Relaxation rate of a birth–death process with stimulated and spontaneous emission

A count n = 0, 1, 2, … rises by one at rate b(n) = 0.5(n + 1) (stimulated and spontaneous emission) and falls by one at rate d(n) = n + 0.1n(n − 1) (decay + pairwise competition). Bound the generator's gap Δ, with no cut-off on n.

Bounds are rounded outwards (lower ones down, upper ones up), and the constant B in Hardy's inequality is rounded up. Percentages come from the printed bounds.

For any observable f, the differences f(n+1) − f(n) decay under a tridiagonal matrix whose row n is −d(n), a(n) = b(n) + d(n+1), −b(n+1). Constants drop out, so its lowest level is Δ. A positive trial vector with successive ratios v(n) gives Chen's Barta-type bound Δ ≥ inf κ(n), κ = a(n) − d(n)/v(n−1) − b(n+1)v(n).
With v = 1, κ = 0.2n + 0.5, and runs 0.5, 0.7, 0.9, 1.1, 1.3, 1.5, …. Its least value is at n = 0, so Δ ≥ 1/2.

From π(n+1)/π(n) = b(n)/d(n+1), the equilibrium π runs 0.53, 0.27, 0.12, 0.050, 0.019, 0.0069, 0.0023, …, with median 0. Hardy's inequality gives Δ ≥ 1/(4B), where B is the largest product of a tail's probability and the resistance Σ1/(πb) between it and the median. From the unrounded π, the largest is 0.467 × 3.76 for n ≥ 1. So Δ ≥ 1/(4 × 1.76) ≥ 0.142.

To force κ ≥ x, take p(n) = b(n+1)v(n) from the pivots p(n) = a(n) − x − b(n)d(n)/p(n−1):
n | b | d | a | p at x = 0.71, rounded down | at 0.72, up
0 | 0.5 | 0 | 1.5 | 0.79 | 0.78
1 | 1 | 1 | 3.2 | 1.22 | 1.2
2 | 1.5 | 2.2 | 5.1 | 1.68 | 1.63
3 | 2 | 3.6 | 7.2 | 2.2 | 2.07
4 | 2.5 | 5.2 | 9.5 | 2.88 | 2.5
5 | 3 | 7 | 12 | 3.99 | 2.88
6 | 3.5 | 9 | 14.7 | – | 3.05
7 | 4 | 11.2 | 17.6 | – | 2.2
8 | 4.5 | 13.6 | 20.7 | – | −7.83
As p(5) ≥ b(6), continue with v = 1. Then κ(6 + j) − 0.71 ≥ 0.2j + 0.99 ≥ 0, so Δ ≥ 0.71. The pivot −7.83 shows that a finite block has a level at or below 0.72, so Δ ≤ 0.72.

The same two tests, with x optimized:
pivots kept | tail v | Δ ≥ | Δ ≤ | width over the best upper bound | seconds
2 | 1 | 0.595 | 1.04 | 62% | 0.02
3 | 1 | 0.659 | 0.860 | 28% | 0.02
5 | 1 | 0.7097 | 0.744 | 4.8% | 0.02
7 | 1 | 0.71763 | 0.7218 | 0.58% | 0.02
9 | 1 | 0.718410 | 0.71877 | 0.050% | 0.02
10 | 1 | 0.718456 | 0.718553 | 0.014% | 0.02
12 | 1 | 0.718470 | 0.718477 | <0.001% | 0.03

So 0.718470 ≤ Δ ≤ 0.718477, a width of under 0.001% of the upper bound. Hardy reaches 20% of that bound, and v = 1 reaches 70%. The test function n has ⟨b⟩/Var n ≈ 0.897/1.20, about 1.04 times that bound (uncertified).